Certifying the spin gap of the Petersen graph in the attractive Hubbard model

The 10 sites have one orbital each, and the 15 bonds are 1–2–3–4–5, 1–5, 1–6, 2–7, 3–8, 4–9, 5–10, 6–8, 6–9, 7–9, 7–10 and 8–10. The Hamiltonian is H = −t Σ hᵢⱼ + U Σ nᵢ↑nᵢ↓, where hᵢⱼ = Σσ (c†ᵢσ cⱼσ + h.c.) hops along a bond. Here t = 1 and U = −2, so energies are in units of t.

For six electrons in this finite lattice model, E(S) is the lowest energy with total spin S. Which spin lies lowest, and by how much?

Bounds are rounded outwards (lower ones down, upper ones up, after a tiny safety margin that can shift even round values). Gaps and percentages come from the rounded numbers.

The one-electron levels are −3, −1 (five times) and 2 (four times), so six free electrons leave an open shell, with four in the five orbitals at −1. Lieb's theorem for attraction gives a singlet ground state, but not the size of the gap.

S | multiplets | free electrons | E(S) ≤ (numerical eigenvector)
0 | 4,950 | −10.00 | −13.415
1 | 6,930 | −10.00 | −12.355
2 | 2,310 | −10.00 | −11.176
3 | 210 | −8.00 | −7.999

The trial states suggest Δ = E(1) − E(0) ≈ 1.060, but a positive lower bound on Δ needs a lower bound on E(1) above −13.415. We minimize ⟨H⟩ over moments for which ⟨A†B⟩ is a positive semidefinite matrix, and verify the dual solution in interval arithmetic. The sector enters as ⟨A†Z⟩ = 0 for Z = Σnᵢ − 6 and the total Sᶻ − S and S⁺, which annihilate a multiplet's top state. Moments are averaged over the 120 permutations of the sites that preserve H. Rung 0 draws A and B from 1, cᵢσ, nᵢ, nᵢ↑nᵢ↓, cᵢ↑cᵢ↓ and the spins Sᵢ, and each later rung adds a family, all together with adjoints, spin-rotated images and i ↔ j.

rung | added | moments | seconds | E(0) ≥ | E(1) ≥ | Δ ≥ | Δ ≤
0 | – | 14 and 23 | 0.09 | −16.001 | −14.001 | −0.586 | 3.646
1 | nᵢ↓cᵢ↑ on the 10 sites | 18 and 31 | 0.1 | −14.181 | −13.364 | 0.051 | 1.826
2 | c†ⱼ↓cᵢ↑cᵢ↓ on the 15 bonds | 31 and 56 | 0.2 | −14.159 | −13.137 | 0.278 | 1.804
3 | nᵢcⱼ↑ on the 15 bonds | 49 and 91 | 0.4 | −13.546 | −12.740 | 0.675 | 1.191
4 | c†ᵢσ cⱼσ′ and cᵢσ cⱼσ′ on the 15 bonds | 65 and 127 | 0.6 | −13.541 | −12.727 | 0.688 | 1.186
5 | c†ₖ↓cᵢ↑cᵢ↓ on the 30 pairs i, k two bonds apart | 112 and 218 | 1.4 | −13.513 | −12.643 | 0.772 | 1.158
6 | nᵢcₖ↑ on the 30 pairs i, k two bonds apart | 143 and 276 | 3.4 | −13.504 | −12.507 | 0.908 | 1.149
7 | Sᶻᵢcⱼ↑ + S⁻ᵢcⱼ↓ on the 15 bonds | 182 and 358 | 5.9 | −13.499 | −12.504 | 0.911 | 1.144

Rung 1 is the first to prove Δ > 0, and the last bracket is 22% as wide as the expected gap. For the other spins, rung 0 without the condition on S⁺ gives E(S) ≥ −12.001 for all S ≥ 2. So the ground state is a singlet, and these bounds put every other spin at least 0.911 higher. The differences of each rung's two lower bounds, 0.817, 1.022, 0.806, 0.814, 0.870, 0.997 and 0.995 from rung 1 on, are only estimates. At rung 7, a rotation-invariant mixture with only ⟨S²⟩ ≥ 2 has 182 moments and gives E(1) ≥ −13.310, a loss of 0.806. Keeping Sᶻ = 1 but dropping the condition on S⁺ gives −12.504, with no loss at these digits.

Some uncertified moments at rung 7, beside the symmetry-averaged trial states', are:

moment | S = 0, optimum | S = 0, trial | S = 1, optimum | S = 1, trial
⟨Sᶻ₁⟩ | 0.000 | 0.000 | 0.100 | 0.100
⟨h₁₂⟩ | 0.642 | 0.640 | 0.644 | 0.645
electrons per orbital at −3.000 | 1.949 | 1.938 | 1.937 | 1.940
electrons per orbital at −1.000 | 0.792 | 0.794 | 0.798 | 0.798
electrons per orbital at 2.000 | 0.022 | 0.023 | 0.018 | 0.017

For other values of U the first rungs give these lower bounds on Δ.

U | E(0) ≤ | E(1) ≤ | difference | rung 1 | rung 2 | rung 3 | rung 4 | rung 5 | rung 6 | rung 7
−8 | −27.482 | −22.173 | 5.309 | 3.263 | 3.506 | 4.343 | 4.363 | 4.509 | 4.714 | 4.732
1 | −9.383 | −9.430 | −0.047 | −0.440 | −0.434 | −0.398 | −0.396 | −0.386 | −0.343 | −0.281
2 | −8.935 | −9.021 | −0.086 | −0.755 | −0.747 | −0.702 | −0.701 | −0.681 | −0.594 | −0.506
4 | −8.404 | −8.503 | −0.099 | −1.123 | −1.116 | −1.039 | −1.038 | −1.004 | −0.870 | −0.739
8 | −7.993 | −8.024 | −0.031 | −1.366 | −1.354 | −1.242 | −1.241 | −1.195 | −1.037 | −0.830
16 | −7.718 | −7.697 | 0.021 | −1.456 | −1.447 | −1.348 | −1.348 | −1.293 | −1.119 | −0.846